Weighted clusters for the spin-1/2 XXZ model in a field on the stacked triangular lattice, J = (0.3, 1), Δ = 2, h = 3

Spins 1/2 sit on the infinite stacked triangular lattice (identical layers directly above each other). Its 3D cell has one site (A), and A(1,0,0) is A shifted by (1,0,0) cells. Each cell's four bonds form two symmetry classes:
class 1, J₁ = 0.3: A–A(1,0,0), A–A(0,1,0), A–A(1,−1,0) (in a layer, making sheets)
class 2, J₂ = 1: A–A(0,0,1) (between layers, making chains)
H = Σ J (SˣᵢSˣⱼ + SʸᵢSʸⱼ + Δ SᶻᵢSᶻⱼ) − h Σ Sᶻᵢ counts each bond once, with Δ = 2, h = 3 and ħ = 1. Bound the ground-state energy per site, e.

Bounds are rounded outwards (lower ones down, upper ones up), and a tiny safety margin can shift even round values. Unless stated otherwise, gaps and percentages come from the printed numbers.

Let t₁, t₂ be the means of ⟨SˣSˣ + SʸSʸ⟩ over each class, z₁, z₂ those of ⟨SᶻSᶻ⟩ over each class and m that of ⟨Sᶻ⟩ over the sites. Then e = 0.9 t₁ + t₂ + 1.8 z₁ + 2z₂ − 3m. Let each bond take the field (15/19)|J| from each end. One bond splits by its total Sᶻ, with levels −0.3, 0, −33/380, 147/380 in class 1; −1, 0, −11/38, 49/38 in class 2. Term by term, e ≥ −3 × 0.3 − 1 = −1.9000.

Any state bounds e from above. These repeat a unit along the given cell vectors, perhaps with commuting or disjoint gates on top, so that interval arithmetic can evaluate them on the infinite lattice.
optimized unit | repeated by | e ≤
six unentangled spins | (2,−1,0) (1,1,0) (0,0,2) | −0.8211
six spins with 24 commuting gates exp(−iθSᶻSᶻ), one a bond, in local axes | (2,−1,0) (1,1,0) (0,0,2) | −0.8855
one 9-site cluster | (2,−1,0) (1,−1,−2) (0,2,−1) | −0.9046
one 12-site cluster joined by four 3-site gates | (2,0,1) (2,−2,−1) (0,2,−1) | −0.9109

For Anderson's cluster bound, spread one cell's total couplings, 0.9 for t₁, 1 for t₂, 1.8 for z₁, 2 for z₂ and −3 for m, over the matching terms in a cluster, to make an operator W. Averaged over its symmetry copies, ⟨W⟩ = e in the ground state, so e ≥ λ for its lowest eigenvalue λ. The weights can be tuned, and other terms added with weights that cancel over equivalent places, since neither changes that average. These are six of 39 clusters tried with tuned weights, each the best trade-off of bound and simplicity in its size range, except V, picked as a weaker contrast:
I, a class-2 bond with three of its 14 neighbours: A, A(0,0,1), A(−1,0,0), A(0,−1,0), A(−1,1,0)
II, A with six of its eight neighbours: A, A(0,−1,0), A(−1,1,0), A(0,1,0), A(1,−1,0), A(0,0,1), A(0,0,−1)
III, A with its eight neighbours: A, A(0,0,1), A(0,0,−1), A(1,0,0), A(−1,0,0), A(0,1,0), A(0,−1,0), A(1,−1,0), A(−1,1,0)
IV, a square with eight of its 20 neighbours: A, A(1,0,0), A(1,0,1), A(0,0,1), A(0,1,0), A(1,−1,0), A(0,1,1), A(1,−1,1), A(0,0,−1), A(1,0,−1), A(0,0,2), A(1,0,2)
V, a class-1 triangle with nine of its 15 neighbours: A, A(1,0,0), A(0,1,0), A(1,1,0), A(1,−1,0), A(−1,1,0), A(0,0,1), A(0,0,−1), A(1,0,1), A(1,0,−1), A(0,1,1), A(0,1,−1)
VI, A with its eight neighbours and four further sites: A, A(0,0,1), A(0,0,−1), A(0,0,2), A(0,0,−2), A(0,0,3), A(0,0,−3), A(1,0,0), A(−1,0,0), A(0,1,0), A(0,−1,0), A(1,−1,0), A(−1,1,0)

The table has certified lower bounds on e, with the number of free weights in brackets. The gap is from a row's best bound to the best trial state's energy, relative to that energy's magnitude, 0.9109.
cluster | sites | bonds by class | equal weights | tuned weights | added pair terms | added three-site terms | gap | seconds
I | 5 | 5+1 | −1.7999 | −1.1742 (7) | −1.1740 (9) | −1.1619 (19) | 28% | 0.2
II | 7 | 6+2 | −1.8392 | −1.0662 (4) | none free | −1.0659 (5) | 17% | 1
III | 9 | 12+2 | −1.7892 | −1.0466 (4) | none free | −1.0430 (8) | 15% | 3
IV | 12 | 12+8 | −1.1284 | −1.0044 (10) | −1.0007 (18) | −0.9907 (92) | 8.8% | 15
V | 12 | 15+6 | −1.4211 | −1.0224 (6) | −1.0219 (8) | −1.0144 (43) | 11% | 11
VI | 13 | 12+6 | −1.4394 | −1.0107 (10) | −1.0036 (18) | not run | 10% | 9
On IV, tuned weights close 57% of the gap from −1.1284, added pair terms 1.7% and added three-site terms 4.6%. The 12 sites of IV beat the 13 of VI by 0.0129.

Number the sites of IV from 1 to 12. Each row's terms share its weight evenly.
for | terms | equal weight | mean in a ground state of that W | tuned weight
t₁ | 1–2, 3–4 | 0.15 | 0.040 | 0.282
t₁ | 1–5, 1–6, 2–5, 2–6, 3–7, 3–8, 4–7, 4–8 | 0.6 | −0.160 | 0.587
t₁ | 9–10, 11–12 | 0.15 | 0.006 | 0.031
t₂ | 1–4, 2–3 | 0.25 | −0.360 | 0.503
t₂ | 1–9, 2–10, 3–12, 4–11 | 0.5 | −0.149 | 0.437
t₂ | 5–7, 6–8 | 0.25 | −0.174 | 0.06
z₁ | 1–2, 3–4 | 0.3 | −0.036 | 0.66
z₁ | 1–5, 1–6, 2–5, 2–6, 3–7, 3–8, 4–7, 4–8 | 1.2 | −0.038 | 1.074
z₁ | 9–10, 11–12 | 0.3 | 0.196 | 0.066
z₂ | 1–4, 2–3 | 0.5 | −0.171 | 0.738
z₂ | 1–9, 2–10, 3–12, 4–11 | 1 | −0.020 | 1.034
z₂ | 5–7, 6–8 | 0.5 | 0.045 | 0.228
m | 1, 2, 3, 4 | −1 | 0.014 | −1.988
m | 5, 6, 7, 8 | −1 | 0.291 | −0.52
m | 9, 10, 11, 12 | −1 | 0.444 | −0.492
Equal weights let m be 0.014 on site 1 but 0.444 on the equivalent site 9. Tuning gives these two terms the weights −0.50 and −0.12, and both means become 0.169 in a mixture of the tuned W's lowest states. For total Sᶻ = 2, 3, 4, 5, 6, W's lowest levels are −1.0043, −1.0031, −1.0046, −0.8725, −0.5500, and no other sector goes below the least of them. With these rounded weights, interval Cholesky factorization proves W ≥ −1.0046, so e ≥ −1.0046. The table's −1.0044 comes from a separate certificate, with the weights tuned to seven decimals.

That optimum still tells apart operators that the lattice makes equivalent. Added terms equalize the sets (a) and (b) in turn, each the best of up to four tried, using four of the eight further free weights.
set | added terms | mean just before its turn | weight
(a) | SˣSˣ + SʸSʸ on 1–3, 2–4 | 0.055 | −0.12
(a) | SˣSˣ + SʸSʸ on 1–7, 1–8, 2–7, 2–8, 3–5, 3–6, 4–5, 4–6 | 0.056 | −0.06
(a) | SˣSˣ + SʸSʸ on 1–10, 2–9, 3–11, 4–12 | 0.048 | 0.023
(a) | SˣSˣ + SʸSʸ on 5–9, 5–10, 6–9, 6–10, 7–11, 7–12, 8–11, 8–12 | 0.085 | 0.157
(b) | Sᶻ₁Sᶻ₁₂, Sᶻ₄Sᶻ₁₀, Sᶻ₃Sᶻ₉, Sᶻ₂Sᶻ₁₁ | 0.026 | −0.037
(b) | Sᶻ₅Sᶻ₁₂, Sᶻ₆Sᶻ₁₂, Sᶻ₇Sᶻ₁₀, Sᶻ₈Sᶻ₁₀, Sᶻ₇Sᶻ₉, Sᶻ₈Sᶻ₉, Sᶻ₅Sᶻ₁₁, Sᶻ₆Sᶻ₁₁ | 0.049 | 0.037
The 15 earlier weights are now 0.238, 0.681, −0.019, 0.415, 0.531, 0.054, 0.649, 1.074, 0.077, 0.934, 0.816, 0.25, −2.025, −0.545, −0.43. With this rounding, W ≥ −1.0011, so e ≥ −1.0011, a gain of 0.0035. With unrounded weights, the two steps bring 87% and 13% of the gain. The table's −1.0007 comes from a separate certificate, with all 18 free weights tuned to seven decimals.

The best lower bound is the table's entry for IV with added three-site terms, whose certificate isn't printed. So −0.9907 ≤ e ≤ −0.9109, which is 0.0898 to 0.1696 below the unentangled state's −0.8211. Diagonalizing 12 sites with periods (2,0,1) (2,−2,−1) (0,2,−1) gives an uncertified −0.9002, which the upper bound rules out for the infinite lattice.
uncertified mean | optimum of cluster IV | best trial state | difference × coefficient in e
t₁ | −0.0795 | −0.0122 | 0.0606
t₂ | −0.2343 | −0.1676 | 0.0667
z₁ | −0.0178 | −0.0403 | −0.0405
z₂ | −0.0614 | −0.0799 | −0.0370
m | 0.1766 | 0.1667 | 0.0297
The last column adds up to 0.0795, which differs from cluster IV's gap of 0.0798 owing to rounding.

Retuning cluster IV, without added terms, at other values of h gives these bounds, beside some of its uncertified means:
h | e ≥ | m
0 | −0.8203 | 0.00
1 | −0.8261 | 0.02
2 | −0.8759 | 0.09
4 | −1.2276 | 0.28
5 | −1.5709 | 0.42
7 | −2.5501 | 0.50
Used as a trial state at another h, the original ground state has energy e + (−m)(h − 3), which can't be below that row's bound. Since e ≤ −0.9109, h = 4 gives m ≤ (−1.2276 + 0.9109)/(−1) ≤ 0.317 and h = 1 gives m ≥ (−0.8261 + 0.9109)/2 ≥ 0.042.